The C6–As1 spin correlation in arsabenzene from energy bounds alone

Arsabenzene, C₅H₅As, is the planar ring As–CH–CH–CH–CH–CH, numbered 1 to 6 in that order. The ring atoms lie on a circle in the yz plane, with z pointing from its centre to As1 and numbers increasing from +z towards +y, and outside bonds are radial. Its bonds, and their symmetric copies, are As1–C2 = 1.86, C2–C3 = 1.40, C3–C4 = 1.40 and C–H = 1.09 Å. Ĥ is the Coulomb Hamiltonian of 6 π electrons (62 more are frozen) in 6 orbitals: π₁² π₂² π₃² of Hartree–Fock (RHF) in cc-pVDZ, and the 3 virtual π combinations closest to the STO-3G space. Its rounded integrals define a finite-basis problem, not the continuum one. Energies are in mEh, with totals counted from E(RHF) = −2426.394 Eh. The Fock levels are π₁ −483 (25% on C4), π₂ −356 (27% each on C2 and C6), π₃ −303 (43% on As1), π₄ 138 (44% on As1), π₅ 225 (27% each on C3 and C5) and π₆ 410 (28% on C4). Percentages are uncertified weights of orbitals on atoms and, below, of vectors in excitations i → a of the RHF determinant (only the largest are listed).

ψ is the lowest of 95 ¹A₁ states (in C₂v), and A is the C6–As1 spin correlation, the scalar product of the π spins on the two atoms, averaged over its C₂v images. Operators are projected on these states. Atomic orbitals are the valence STO-3G functions, projected on the active orbitals and Löwdin-orthogonalized. Enclose ⟨A⟩ in ψ from the concavity of the lowest energy of Ĥ + λA, using a sharp floor under the second level and these trial states, found anew at each λ in fixed orbitals: configuration interaction truncated by excitation rank. Bounds are rounded outwards. Widths are taken from the printed bounds; other table entries, intermediate steps and diagnostics use unrounded values.

As exceptions, the worked example's bounds on ⟨A⟩, its δ, each λ* and ratios quoted in the text come from the printed numbers. The Ritz bound U is rounded up, and Temple's L down.

The RHF value is −0.158. A's spectrum lies between A₋ = −0.5 and A₊ = 0.25. With ψ as a trial state, the lowest ¹A₁ level of Ĥ + λ(A + 0.16) obeys E₀(λ) ≤ E₀(0) + λ(⟨A⟩ + 0.16). So ⟨A⟩ is enclosed by a Ritz bound U ≥ E₀(0) and Temple's L = E − σ²/(β − E) ≤ E₀(±λ), where E and σ are a trial state's mean energy and spread. β is the second level (at λ = 0, 53% π₃ → π₄) rounded down, and is proved by an untimed Cholesky factorization after lifting the lowest state. λ is in mEh.

CISDT (64 functions) has U = −62.3. At λ = 500, L = −123.94 − 117.02²/(296 + 123.94) ≈ −156.6, so ⟨A⟩ ≥ −0.16 + (−156.6 + 62.3)/500 ≈ −0.35. At λ = −200, L = −51.72 − 52.541²/(186 + 51.72) ≈ −63.4, so ⟨A⟩ ≤ −0.16 + (−62.3 + 63.4)/200 ≈ −0.15.
λ | E | σ | β | L | ⟨A⟩
−1000 | −109.4 | 96.7 | −4 | −198.2 | ≤ −0.02
−500 | −53.5 | 49.7 | 112 | −68.5 | ≤ −0.14
−200 | −51.7 | 52.5 | 186 | −63.4 | ≤ −0.15
−100 | −55.9 | 58.5 | 208 | −69.0 | ≤ −0.09
−50 | −58.9 | 62.2 | 218 | −72.9 | ≤ 0.06
0 | −62.4 | 66.3 | 228 | −77.6 | –
100 | −71.0 | 75.3 | 245 | −89.0 | ≥ −0.43
200 | −81.6 | 85.1 | 260 | −102.9 | ≥ −0.37
500 | −123.9 | 117 | 296 | −156.6 | ≥ −0.35
1000 | −220.2 | 170 | 249 | −282.0 | ≥ −0.38
2000 | −461.7 | 266 | 26 | −606.8 | ≥ −0.44

Summed over excited states, the uncertified curvature −E₀″(0) is χ = 2×0.0755²/294 (53% π₃ → π₄) + 2×0.0489²/314 (38% π₃ → π₄) + 2×0.156²/443 (49% π₃² → π₄²) + 2×0.0634²/479 (37% π₃ → π₆) + … ≈ 0.000241. If the uncertainty δ = U − L(0) = 15.3 and χ stayed constant, ±λ would give a width of 2δ/λ + χλ, which is least, 0.17, at λ* = √(30.6/0.000241) ≈ 360. Of the actual 0.20, rounding aside, about 47% comes from the errors of L, 41% from curvature and the rest from the error of U. Upper bounds E cannot replace L: doing so at λ = ±50 would claim [−0.2408, −0.2301], and miss the true −0.2448.

For each trial space, trying round λ in a range set by λ*, the excitation gap and A's spread, and with the width in units of 0.0870, the distance from RHF's −0.1578 to the uncertified true −0.2448:
trial | dimension | ms each | δ | λ* | best λ tried | lower | upper | width
RHF | 1 | <0.1 | 200 | 1300 | ±500 | A₋ | A₊ | 8.6
CISD | 31 | 0.1 | 18 | 390 | 500, −200 | −0.36 | −0.14 | 2.5
CISDT | 64 | 0.1 | 15 | 360 | 500, −200 | −0.35 | −0.15 | 2.3
CISDTQ | 89 | 0.3 | 0.30 | 50 | ±50 | −0.258 | −0.233 | 0.29
CISDTQ5 | 94 | 0.2 | 0.29 | 49 | ±50 | −0.258 | −0.233 | 0.29

From CISDT to CISDTQ5, δ shrinks 52-fold and the width 8.0-fold. The RHF value, −0.1578, is first excluded by CISDTQ, and that proves that correlation in this space lowers ⟨A⟩ by 0.075 to 0.101. ⟨A⟩ is negative, as CISD is the first to prove.